A particle on a pentagon with four leads

A particle hops with amplitude −1 along the bonds 1–2, 1–5, 2–3, 3–4, 4–5, and along semi-infinite chains: two at site 1, one at site 2 and one at site 5. The graph's sites have energies ε, and the chains' sites 0. Is the bottom of the spectrum, E₀, a bound state below the band edge −2?
  (a) ε = (−1, 1, −1, 0, −1)
  (b) ε = (0, 0, 1, 2, 1)
  (c) ε = (0, 1, 0, 1, 0)
  (d) ε = (2, 0, 0, 1, 1)

Bounds are rounded outwards (lower ones down, upper ones up). Percentages come from the rounded numbers as printed.

(a) No hopping is positive, so for any positive ψ, H minus the ratios Hψ/ψ is a sum of squares. The least ratio is therefore a lower bound, even if ψ is not normalizable. Let ψ change by a factor x with each step out along a chain, where the ratio is then −x − 1/x. With x = 3/8 and ψ = (30, 12, 13, 13, 26), Hψ on the graph is
  −30 − 12 − 26 − 45/2 = −181/2, 12 − 30 − 13 − 9/2 = −71/2, −13 − 12 − 13 = −38, −13 − 26 = −39, −26 − 30 − 13 − 39/4 = −315/4
The least ratio is −315/104 there and −73/24 outside, so E₀ ≥ −73/24 ≥ −3.0417.

For an upper bound, take x = 2/5 and ψ = (5, 2, 2, 2, 4). A chain at site i has the amplitudes ψᵢx, ψᵢx², …, which add ψᵢ²x²/(1 − x²) to the squared norm and −2ψᵢ²x/(1 − x²) to the energy. Over the chains Σψᵢ² = 70, so ⟨H⟩ = [−2(10 + 20 + 4 + 4 + 8) − 25 + 4 − 4 − 16 − 70·(20/21)]/[53 + 70·(4/21)] = −599/199 ≤ −3.0100. As that is below −2, the particle binds.

Hence −3.0417 ≤ E₀ ≤ −3.0100, a gap of 3.1% of the trial state's binding energy (3.01 − 2 = 1.01). Numerically (uncertified) E₀ ≈ −3.0141, so the lower bound has 87% of the slack.

(b) With x = 4/7 and ψ = (28, 21, 8, 5, 12), Hψ is
  −21 − 12 − 32 = −65, −28 − 8 − 12 = −48, 8 − 21 − 5 = −18, 10 − 8 − 12 = −10, 12 − 28 − 5 − 48/7 = −195/7
The least ratio is −65/28 there and −65/28 outside, so E₀ ≥ −65/28 ≥ −2.3215.

For an upper bound, take x = 4/7 and ψ = (7, 5, 2, 1, 3). Over the chains Σψᵢ² = 132, so ⟨H⟩ = [−2(35 + 21 + 10 + 2 + 3) + 4 + 2 + 9 − 132·(56/33)]/[88 + 132·(16/33)] = −351/152 ≤ −2.3092. As that is below −2, the particle binds.

Hence −2.3215 ≤ E₀ ≤ −2.3092, a gap of 4.0% of the trial state's binding energy (2.3092 − 2 = 0.3092). Numerically E₀ ≈ −2.3106, so the lower bound has 89% of the slack.

(c) With x = 5/9 and ψ = (20, 10, 8, 7, 15), Hψ is
  −10 − 15 − 200/9 = −425/9, 10 − 20 − 8 − 50/9 = −212/9, −10 − 7 = −17, 7 − 8 − 15 = −16, −20 − 7 − 25/3 = −106/3
The least ratio is −85/36 there and −106/45 outside, so E₀ ≥ −85/36 ≥ −2.3612.

For an upper bound, take x = 4/7 and ψ = (8, 4, 3, 3, 6). Over the chains Σψᵢ² = 180, so ⟨H⟩ = [−2(32 + 48 + 12 + 9 + 18) + 16 + 9 − 180·(56/33)]/[134 + 180·(16/33)] = −5703/2434 ≤ −2.3430. As that is below −2, the particle binds.

Hence −2.3612 ≤ E₀ ≤ −2.3430, a gap of 5.3% of the trial state's binding energy (2.343 − 2 = 0.343). Numerically E₀ ≈ −2.3453, so the lower bound has 87% of the slack.

(d) With x = 4/5 and ψ = (16, 27, 18, 10, 12), Hψ is
  32 − 27 − 12 − 128/5 = −163/5, −16 − 18 − 108/5 = −278/5, −27 − 10 = −37, 10 − 18 − 12 = −20, 12 − 16 − 10 − 48/5 = −118/5
The least ratio is −278/135 there and −41/20 outside, so E₀ ≥ −278/135 ≥ −2.0593.

For an upper bound, take x = 4/5 and ψ = (5, 9, 6, 3, 4). Over the chains Σψᵢ² = 147, so ⟨H⟩ = [−2(45 + 20 + 54 + 18 + 12) + 50 + 9 + 16 − 147·(40/9)]/[167 + 147·(16/9)] = −2629/1285 ≤ −2.0459. As that is below −2, the particle binds.

Hence −2.0593 ≤ E₀ ≤ −2.0459, a gap of 29% of the trial state's binding energy (2.0459 − 2 = 0.0459). Numerically E₀ ≈ −2.0473, so the lower bound has 90% of the slack.